Enclosing the natural occupation numbers of triplet HOP

HOP lies in the yz plane, with z pointing from O to P and H on the +y side. It has O–H = 0.97 Å, O–P = 1.66 Å and ∠HOP = 114°. Ĥ is the Coulomb Hamiltonian of 12 electrons (12 more are frozen) in 9 orbitals: 6a′² 7a′² 8a′² 2a″² 9a′² 10a′¹ 3a″¹ of Hartree–Fock (ROHF) in cc-pVDZ, and the 2 virtual combinations closest to the STO-3G space. Its rounded integrals define a finite-basis problem, not the continuum one. Energies are in mEh, with totals counted from E(ROHF) = −416.158 Eh. The spin-averaged Fock levels are 6a′ −1361 (76% on O), 7a′ −789, 8a′ −632 (65% on O), 2a″ −546 (92% on O), 9a′ −509 (54% on P), 10a′ −137 (96% on P), 3a″ −122 (92% on P), 11a′ 376 (64% on P) and 12a′ 571 (55% on H). Percentages are uncertified weights of orbitals on atoms and, below, of vectors in excitations i → a of the ROHF determinant (only the largest are listed).

ψ is the lowest of 1722 ³A″ states (in Cs), and n₁ ≥ … ≥ n₉ are the eigenvalues of its spin-summed one-electron density matrix. Given sharp floors L under its energy and β under the next level, bound them from the energies E and occupations of trial states φ: configuration interaction truncated by excitation rank. Bounds are rounded outwards. Widths are taken from the printed bounds; other table entries, intermediate steps and diagnostics use unrounded values.

As an exception, sums of occupations come from their rounded bounds. The margin (±) from Weyl's inequality is rounded up.

The second ³A″ level (91% 9a′ → 10a′), rounded down, is β = 162. A verified Cholesky factorization of Ĥ − β plus a rank-one term proves that only ψ lies below it (this step needs the whole matrix, and is not timed below). A converged Temple bound gives L ≈ −52.0042. By Eckart, the angle between φ and ψ has sin²θ ≤ (E − L)/(β − L). Half of any orbital's occupation is a probability, sin²α, and no measurement separates two states by more than their angle, so α moves by at most θ. By min–max this holds for each n_k.

CISD lies 1.6987 above L, so θ ≤ arcsin √(1.6987/214.004) ≈ 0.08922. Its n₈ = 0.0269 has α = 0.1163, so ψ's lies between 2 sin²(0.1163 − θ) and 2 sin²(0.1163 + θ), in [0.001, 0.084]. Its n₅ = 1.9753 has α = 1.4595, so ψ's lies between 2 sin²(1.4595 − θ) and 2 sin²(1.4595 + θ), in [1.920, 2]. Weyl's inequality with the trace distance gives only n₈ = 0.0269 ± 0.179, which does not even prove it positive. The last column divides by the uncertified true n₈ = 0.0301.
φ | dimension | ms to find φ | E − L | θ ≤ | true θ (uncertified) | n₅ of φ | of ψ | n₈ of φ | of ψ | width/n₈
ROHF | 1 | <0.1 | 52.0 | 0.516 | 0.19 | 2 | [1.513, 2] | 0 | [0, 0.487] | 16
CIS | 32 | 0.7 | 50.4 | 0.507 | 0.18 | 1.9980 | [1.474, 2] | 0.0020 | [0, 0.526] | 17
CISD | 250 | 6 | 1.70 | 0.0893 | 0.027 | 1.9753 | [1.920, 2] | 0.0269 | [0.001, 0.084] | 2.8
CISDT | 824 | 100 | 0.731 | 0.0585 | 0.016 | 1.9741 | [1.941, 1.994] | 0.0289 | [0.007, 0.064] | 1.9
CISDTQ | 1449 | 580 | 0.0286 | 0.0116 | 0.0027 | 1.9731 | [1.967, 1.979] | 0.0300 | [0.024, 0.036] | 0.40
CISDTQ5 | 1698 | 1100 | 0.000117 | 0.000741 | 0.00017 | 1.9730 | [1.97269, 1.97338] | 0.0301 | [0.02970, 0.03043] | 0.024

With CISDTQ5's θ ≤ 0.000741:
occupation | φ's natural orbital | in φ | α | in ψ
n₁ | 74% 6a′ | 1.99795 | 1.53878 | [1.99785, 1.99805]
n₂ | 46% 7a′ | 1.99473 | 1.51943 | [1.99457, 1.99488]
n₃ | 100% 2a″ | 1.99279 | 1.51073 | [1.99261, 1.99297]
n₄ | 34% 9a′ | 1.97917 | 1.46855 | [1.97886, 1.97947]
n₅ | 44% 7a′ | 1.97303 | 1.45442 | [1.97269, 1.97338]
n₆ | 100% 3a″ | 1.00646 | 0.78863 | [1.0049, 1.0080]
n₇ | 100% 10a′ | 1.00245 | 0.78663 | [1.0009, 1.0040]
n₈ | 81% 11a′ | 0.03006 | 0.12291 | [0.02970, 0.03043]
n₉ | 81% 12a′ | 0.02336 | 0.10827 | [0.02303, 0.02368]

The weak occupations, from n₈ on, add up to [0.0527, 0.0542], while 12 less the others gives [0.0492, 0.0577]. Between 0.02 and 1.98, a common rule for choosing active orbitals, lie n₄ to n₉, and provably no others. Lowering L by 0.1 would widen n₈ to [0.020, 0.042], by 1 to [0.005, 0.073] and by 10 to [0, 0.218].

Varying O–P, with new orbitals, CISDTQ5 gives:
O–P | E − L | β − L | θ ≤ | n₅ of φ | of ψ | n₈ of φ | of ψ
1.40 Å | 0.000102 | 233 | 0.000661 | 1.9787 (7a′) | [1.97845, 1.97900] | 0.0218 (11a′) | [0.02148, 0.02204]
1.66 Å | 0.000117 | 214 | 0.000741 | 1.9730 (7a′) | [1.97269, 1.97338] | 0.0301 (11a′) | [0.02970, 0.03043]
1.90 Å | 0.000116 | 183 | 0.000795 | 1.9530 (9a′) | [1.95248, 1.95346] | 0.0527 (11a′) | [0.0521, 0.0532]
2.20 Å | 7.56×10⁻⁵ | 136 | 0.000747 | 1.8983 (9a′) | [1.8976, 1.8990] | 0.1079 (11a′) | [0.1072, 0.1087]

So n₈ rises at each step from 1.40 Å to 2.20 Å.